Error bounds on the dipole moment μ_z of the pentadienyl anion

The pentadienyl anion, C₅H₇⁻, is the planar all-trans zigzag CH₂–CH–CH–CH–CH₂, numbered 1 to 5 in that order. Its chain bonds lie in the yz plane at ±30° to +y, with the even atoms towards +z, and all its angles are 120°. Its bonds, and their symmetric copies, are C1–C2 = 1.39, C2–C3 = 1.43 and C–H = 1.09 Å. Ĥ is the Coulomb Hamiltonian of 6 π electrons (32 more are frozen) in 5 orbitals: π₁² π₂² π₃² of Hartree–Fock (RHF) in cc-pVDZ, and the 2 virtual π combinations closest to the STO-3G space. Its rounded integrals define a finite-basis problem, not the continuum one. Energies are in mEh, with totals counted from E(RHF) = −193.325 Eh. The Fock levels are π₁ −247 (31% on C3), π₂ −162 (29% each on C1 and C5), π₃ −9 (39% on C3), π₄ 455 (29% each on C2 and C4) and π₅ 594 (30% on C3). Percentages are uncertified weights of orbitals on atoms and, below, of vectors in excitations i → a of the RHF determinant (only the largest are listed).

ψ is the lowest of 28 ¹A₁ states (in C₂v), and A is the dipole moment μ_z, Σqz over all charges q, about the centre of nuclear charge (in D). Operators are projected on these states. Atomic orbitals are the valence STO-3G functions, projected on the active orbitals and Löwdin-orthogonalized. Enclose ⟨A⟩ in ψ from the means E, a and standard deviations σ, Δ of Ĥ, A in trial states φ: the normalized Møller–Plesset wavefunctions through a given order. A sharp floor under the second level may be used. Bounds are rounded outwards. Widths are taken from the printed bounds; other table entries, intermediate steps and diagnostics use unrounded values.

As an exception, ratios quoted in the text come from the printed numbers. Bounds on sin θ and the margin after ± are rounded up, and the worst-case cos θ down.

The one-electron matrix of A has the rounded eigenvalues −2.17, −2.04, 1.16, 1.22, 1.39, and the frozen electrons add −0.10. Filling the unrounded ones from either end with 3 pairs gives A₋ = −6.3 ≤ A ≤ A₊ = 7.5. Shell by shell, RHF gives −0.099 (frozen electrons) − 2×0.308 (π₁) − 2×0.108 (π₂) + 2×1.157 (π₃) ≈ 1.38. The determinant's Δ² = 2×1.77² (π₁ → π₅) + 2×1.60² (π₂ → π₄) + … ≈ 3.38², and its σ² = 177² is 23% π₁ π₂ → π₄ π₅, 16% π₂² → π₄² and 11% π₂ π₃ → π₄ π₅. The second ¹A₁ level (49% π₃ → π₅), rounded down, is β = 293. A verified Cholesky factorization of Ĥ − β plus a rank-one term proves that only ψ lies below it (this step needs the whole matrix, and is not timed below).

Write ψ = φ cos θ + χ sin θ, with χ ⊥ φ. Any admixture of levels above β adds to the spread of φ's energy, so (Temple, Eckart) tan θ ≤ σ/(β − E), which for order 1 is 66.05/(293 + 31.8): at worst, sin θ = 0.1993 and cos θ = 0.9799. If B ⪰ 0 has mean b in φ, Cauchy–Schwarz gives ⟨B⟩ ≥ ⟨ψ|B|φ⟩²/b ≥ (b cos θ − Δ sin θ)²/b for a positive bracket (Weinhold). Here a = 1.35 and Δ = 3.163. For B = A + 6.3 the bracket is 7.65×0.9799 − 3.163×0.1993 = 6.87, so ⟨A⟩ ≥ −6.3 + 6.87²/7.65 ≈ −0.2. For B = 7.5 − A the bracket is 6.15×0.9799 − 3.163×0.1993 = 5.40, so ⟨A⟩ ≤ 7.5 − 5.40²/6.15 ≈ 2.8. Without Δ, the bound a ± (A₊ − A₋) sin θ = 1.35 ± 2.75 is 1.8 times as wide.

The same steps for each trial state, with the milliseconds taken to find it, give:
φ | dimension | ms | E | σ | a | Δ | sin θ ≤ | lower | upper
RHF | 1 | <0.1 | 0.0 | 177 | 1.38 | 3.38 | 0.518 | −3.3 | 5.6
order 1 | 16 | 0.2 | −31.8 | 66.1 | 1.35 | 3.16 | 0.200 | −0.2 | 2.8
order 2 | 28 | 0.3 | −36.5 | 28.9 | 1.21 | 3.08 | 0.0875 | 0.6 | 1.8
order 3 | 28 | 0.3 | −37.3 | 12.9 | 1.13 | 3.05 | 0.0390 | 0.88 | 1.38
order 4 | 28 | 0.4 | −37.5 | 5.66 | 1.10 | 3.03 | 0.0172 | 0.99 | 1.21
order 6 | 28 | 0.5 | −37.6 | 1.03 | 1.079 | 3.03 | 0.00311 | 1.060 | 1.099
order 8 | 28 | 0.7 | −37.6 | 0.183 | 1.0771 | 3.03 | 0.000556 | 1.0737 | 1.0805

The RHF value, 1.38386, is first excluded by order 3, and order 8 proves that correlation in this space lowers ⟨A⟩ by 0.3033 to 0.3102 D. ⟨A⟩ is positive, as order 2 is the first to prove. The width at order 8 is 2.2% of 0.307, the distance from RHF's 1.384 to the uncertified true 1.077.

Diagonalization (uncertified) gives E₀ = −37.55 and ⟨A⟩ = 1.07699, and locates the slack. For some of the trial states, the table compares the bound on sin θ that an exact E₀ would allow with the true value, and then shows what the error χ is made of and how much it changes ⟨A⟩:
φ | E − E₀ | Eckart's √((E − E₀)/(β − E₀)) | true sin θ | χ | unsigned cosine of χ and (A − a)φ | linear term, sin 2θ ⟨χ, Aφ⟩ | ⟨A⟩ − a
order 1 | 5.7 | 0.14 | 0.092 | 71% doubles | 0.47 | −0.27 | −0.27
order 2 | 1.1 | 0.058 | 0.041 | 57% doubles | 0.53 | −0.13 | −0.13
order 3 | 0.21 | 0.025 | 0.018 | 51% doubles | 0.53 | −0.057 | −0.057
order 4 | 0.037 | 0.011 | 0.0075 | 49% doubles | 0.49 | −0.022 | −0.022
order 6 | 0.0011 | 0.0019 | 0.0013 | 54% doubles | 0.33 | −0.0025 | −0.0025

At order 2, the bound on sin θ is 2.1 times the truth: it allows for an error only 331 above E₀, while the root-mean-square excitation is 704.

With order 8's sin θ ≤ 0.000556, other observables are bounded too:
observable | range | RHF | a | Δ | lower | upper
electron repulsion, Σ1/r_ij over pairs of the 6 active electrons (in Eh) | [3.53, 5.2] | 3.7097 | 3.66271 | 0.188 | 3.66249 | 3.66292
C1–C3 spin correlation, the scalar product of the π spins on the two atoms, averaged over its C₂v images | [−0.5, 0.125] | −0.0396 | −0.04139 | 0.170 | −0.04158 | −0.04120

Varying C2–C3, with new orbitals, order 8 gives:
C2–C3 | β − E | σ | sin θ ≤ | range | a | Δ | lower | upper
1.30 Å | 345 | 0.189 | 0.000548 | [−6.3, 7.4] | 1.0759 | 3.01 | 1.0725 | 1.0792
1.43 Å | 331 | 0.183 | 0.000556 | [−6.3, 7.5] | 1.0771 | 3.03 | 1.0737 | 1.0805
1.60 Å | 320 | 0.253 | 0.000792 | [−6.8, 7.6] | 1.1221 | 3.03 | 1.1173 | 1.1270
1.70 Å | 314 | 0.340 | 0.00109 | [−7.2, 7.6] | 1.164 | 3.02 | 1.157 | 1.171